Local-energy lower bounds in the ³S sector of the two-electron ion with Z = 1.2

Two electrons move in continuous space around a fixed nucleus of charge 1.2. In atomic units,
H = p₁²/2 + p₂²/2 − 1.2/r₁ − 1.2/r₂ + 1/r₁₂.
The ³S sector has L = 0, even parity and antisymmetry in the positions of 1 and 2. Its continuum starts at E∞ = −0.72, the 1s energy of the one-electron ion. Bound the bottom E₁ of its spectrum from below without knowing any higher level, with gaps relative to the binding energy B = E∞ − E₁.

Bounds and the final range are rounded outwards (lower ends down, upper ends up). Gaps come from the printed numbers.

Barta's inequality. Exchange symmetry forces a node on r₁ = r₂. Take φ = N exp(−S) with N = (r₂² − r₁²), which needn't be normalizable. Writing ψ = φf gives ⟨H⟩ = ∫ |φ|² Σᵢ|∇ᵢf|²/(2mᵢ) + ⟨Hφ/φ⟩, so E₁ is at least the infimum of the local energy Hφ/φ = V + Σᵢ(ΔᵢS − |∇ᵢS|² + 2∇ᵢS·∇ᵢN/N)/(2mᵢ), as the kinetic energy annihilates N. The poles of the potential V cancel if S's slope in each distance is exactly that pair's reduced mass times its attraction, divided by 1 plus the order of N's zero where that pair meets, here 1 × 1.2 and −0.5 × 1/2. That gives S₀ = 1.2r₁ + 1.2r₂ − 0.25r₁₂ and, with θᵢ the angle at particle i,
Hφ/φ = −1.5025 + 0.3 cos θ₁ + 0.3 cos θ₂ + 2.4/(r₁ + r₂),
whose last term is positive and vanishes far out. The rest is least on a straight line, since a stationary triangle would need all three cosines' coefficients to share a strict sign. With particle 1, 2 or 3 in the middle it is −1.5025, −1.5025 or −0.9025, so E₁ ≥ −1.5025. Dropping the repulsion gives −0.9, which is better. From above, 142 Hylleraas terms give E₁ ≤ −0.731073, which sets the scale B ≈ 0.01107.

Cubic corrections. Take S = S₀ + P/(ℓ² + r₁² + r₂²) with ℓ = 7, where the cubic P leaves those slopes unchanged wherever two particles meet. Hφ/φ is concave in P, so the best P solves a convex problem. Its terms were dropped one at a time, always the one least missed on a sample of triangles. The table admits them in the reverse order, and gives the best bound so far:
term added | E₁ ≥ | gap/B
(r₁ + r₂)(r₁r₂ − r₁₂²) | −1.355 | 56
(r₁³ + r₂³) | −1.001 | 24
r₁₂³ | −0.962 | 21
r₁₂² | −0.897 | 15
(r₁² + r₂²) | −0.895 | 15
[r₁r₂(r₁ + r₂ − r₁₂) + r₁₂(r₁² + r₂²)/2] | −0.894 | 15
With all the terms, ℓ = 1 gives −0.955, ℓ = 3 gives −0.918 and ℓ = 20 gives −0.915.

Certificates. Clearing denominators turns Hφ/φ − E into a polynomial of degree 12, and its Bernstein coefficients are checked to be nonnegative on boxes of size and shape that cover all triangles, however large. With P's coefficients rounded, which can cost a little,
P = −0.52(r₁³ + r₂³) − 0.099(r₁ + r₂)(r₁r₂ − r₁₂²) proves E₁ ≥ −1.002;
P = 0.653r₁₂² − 0.855(r₁³ + r₂³) − 0.104r₁₂³ − 0.219(r₁ + r₂)(r₁r₂ − r₁₂²) proves E₁ ≥ −0.899. On a few triangles, the local energy of S₀ compares as follows with that for the last P, whose three parts use the unrounded slopes:
r₁, r₂, r₁₂ | Hφ/φ for S₀ | S's three slopes | V | terms linear in S | quadratic term | Hφ/φ
2, 4, 2 | −1.10 | 1.02, 0.664, −0.154 | −0.4000 | 0.3612 | −0.8157 | −0.8545
2, 4, 4 | −0.77 | 1.04, 0.672, −0.0943 | −0.650 | 0.575 | −0.696 | −0.771
2, 4, 6 | −0.50 | 1.08, 0.696, −0.0707 | −0.73 | 0.65 | −0.71 | −0.79
6, 8, 10 | −0.91 | 0.763, 0.413, 0.0398 | −0.25 | 0.02 | −0.41 | −0.64
8, 10, 2 | −1.37 | 0.727, 0.471, −0.170 | 0.23 | −0.29 | −0.45 | −0.51
12, 16, 20 | −1.00 | 0.769, 0.354, 0.0765 | −0.13 | −0.01 | −0.42 | −0.56

What holds the cubic bound down at ℓ = 7. The dual optimum (uncertified) is a distribution over the triangles where Hφ/φ is least, here with r₁ ≤ r₂. Each row merges nearby triangles and shows the heaviest:
weight | r₁, r₂, r₁₂
50% | infinitely large, as ≈ 0 : 1.00 : 1.00 (flat)
43% | 20.9, 74.0, 94.9 (flat)
6% | 0.67, 5.30, 4.63 (flat)
1% | all others

Higher degrees. Take S = S₀ + P/(ℓ² + r₁² + r₂²)ⁿ, with P of degree 2n + 1 and ℓ from a coarse scan:
n | coefficients | ℓ | E₁ ≥ | gap/B | seconds
1 | 6 | 7 | −0.894 | 15 | 0.6
2 | 23 | 10 | −0.7417 | 0.96 | 2
3 | 55 | 7 | −0.73288 | 0.16 | 10
4 | 106 | 4 | −0.731677 | 0.055 | 50
So −0.731677 ≤ E₁ ≤ −0.731073. The binding energy lies between 0.011073 and 0.011677.